Closed-walk bounds for the Γ-matrix Kitaev model on the tungsten carbide net

Eight-level systems, each with seven anticommuting Hermitian matrices Γ that square to 1, sit on the infinite tungsten carbide net (trigonal-prismatic sites). Its 3D cell has two sites (A1, A2), and A2(−1,0,0) is A2 shifted by (−1,0,0) cells. Each cell's six bonds are equivalent, with K = 1: A1–A2, A1–A2(−1,0,0), A1–A2(0,1,0), A1–A2(0,0,1), A1–A2(−1,0,1), A1–A2(0,1,1).
A site uses a different Γ for each of its bonds in H = Σ K ΓᵢΓⱼ. Bound the ground-state energy per site, e, without assuming a flux sector.

Bounds are rounded outwards (lower ones down, upper ones up). Gaps come from the printed bounds.

Kitaev's mapping turns H into free Majorana fermions with conserved bond signs uᵢⱼ = −uⱼᵢ = ±1. For the best signs, e = −⟨|ε|⟩/2, averaged over the eigenvalues ε of Mᵢⱼ = iKuᵢⱼ. Row sums show |ε| ≤ 6. The moments μₙ = ⟨εⁿ⟩ count closed walks, and odd loops cancel against their reverses. Let w₁, w₂, w₃, w₄, w₅, w₆ be the mean product of iu around these loops, from −1 (π flux) to 1:
w₁: A1–A2–A1(1,0,0)–A2(0,0,1), six squares a cell
w₂: A1–A2–A1(1,0,−1)–A2(1,0,0)–A1(1,0,0)–A2(0,0,1), twelve hexagons a cell
w₃: A1–A2–A1(1,0,0)–A2(1,1,0)–A1(1,1,0)–A2(0,1,1), twelve hexagons a cell
w₄: A1–A2–A1(1,0,0)–A2(0,0,1)–A1(0,0,1)–A2(0,1,1), twelve hexagons a cell
w₅: A1–A2(0,1,0)–A1(1,1,−1)–A2(1,1,0)–A1(1,0,0)–A2(0,0,1), six hexagons a cell
w₆: A1–A2–A1(1,0,0)–A2(1,1,0)–A1(1,1,0)–A2(0,1,0), two hexagons a cell
With ΣK² = 6 at A1,
  μ₂ = 6
  μ₄ = 66 + 24w₁
  μ₆ = 876 + 720w₁ + 72w₂ + 72w₃ + 72w₄ + 36w₅ + 12w₆
  μ₈ = 12810 + 16848w₁ + 2976w₂ + 2880w₃ + 2976w₄ + 1440w₅ + 480w₆ + 4320v
where −1 ≤ v ≤ 1 averages the 474 further loops a cell that 8 steps can trace.

Cauchy–Schwarz gives e ≥ −√μ₂/2 ≥ −1.2248. An even polynomial that touches t = |ε| from above at 5/2 and 9/2 uses more:
  488025 + 142684t² − 4112t⁴ + 64t⁶ − 493920t = (2t − 5)²(2t − 9)²(241 + 56t + 4t²) ≥ 0.
Averaging gives 493920⟨|ε|⟩ ≤ 1128801 − 52608w₁ + 4608w₂ + 4608w₃ + 4608w₄ + 2304w₅ + 768w₆, which is at most 1198305, at w₁ = −1, w₂ = 1, w₃ = 1, w₄ = 1, w₅ = 1 and w₆ = 1. So e ≥ −26629/21952 > −1.2131.

For a trial sector, take u = 1 along each bond as listed, but −1 on A1–A2(0,0,1), repeated in every cell. Then w₁ = −1/3, w₂ = 1, w₃ = −1/3, w₄ = −1/3, w₅ = 1 and w₆ = 1, and this sector has μ₄ = 58 and μ₆ = 708. Hölder's inequality gives e ≤ −√(μ₂³/μ₄)/2 ≤ −0.9649, and polynomials under |ε| of degree 8 and 32 give −1.0755 and −1.1204. An uncertified band sum is −1.1228.

Any even polynomial above |ε| on [0, 6] bounds e from below once every loop is given its worst flux. A linear program picks one of each degree, and Sturm's theorem checks it. The last two columns describe the uncertified optimum, and like the gap they use the loop relations.
degree | loop types | e ≥ | with loop relations | relative gap to −1.1204 | touches at t | w₁, w₂, w₃, w₄
2 | 0 | −1.2248 | −1.2248 | 9.3% | 2.4 | –
4 | 1 | −1.2161 | −1.1917 | 6.4% | 2.3, 6.0 | −0.33
6 | 6 | −1.2126 | −1.1487 | 2.5% | 1.8, 3.7 | −0.33, 1, 0.33, −0.33
8 | 36 | −1.2126 | −1.1487 | 2.5% | 1.8, 3.7 | −0.33, 0.33, 0.33, 0.33
Two loops of type 1 merge into one of type 1, whose sign is their product. That relation requires −3w₁ ≤ 1. Without the relations, the optimum at degree 4 has w₁ = −1, which makes the left side 3.

The best lower bound is the table's entry for degree 6 with loop relations, from a separate polynomial that isn't printed. So −1.1487 ≤ e ≤ −1.1204. At degree 8 with the loop relations, w₁ ≥ 0.16 would force e ≥ −1.1202, so over 42% of those squares have π flux; and w₂ ≤ −0.74 would force e ≥ −1.1199, so over 13% of those hexagons have zero flux; and w₃ ≥ 0.58 would force e ≥ −1.1202, so over 21% of those hexagons have π flux; and w₃ ≤ −0.48 would force e ≥ −1.1188, so over 26% of those hexagons have zero flux. The 0.0283 between the bounds is too wide for this energy argument to fix the sign of w₁, w₂ or w₃. Only w₁, w₂ and w₃ were tested in this way.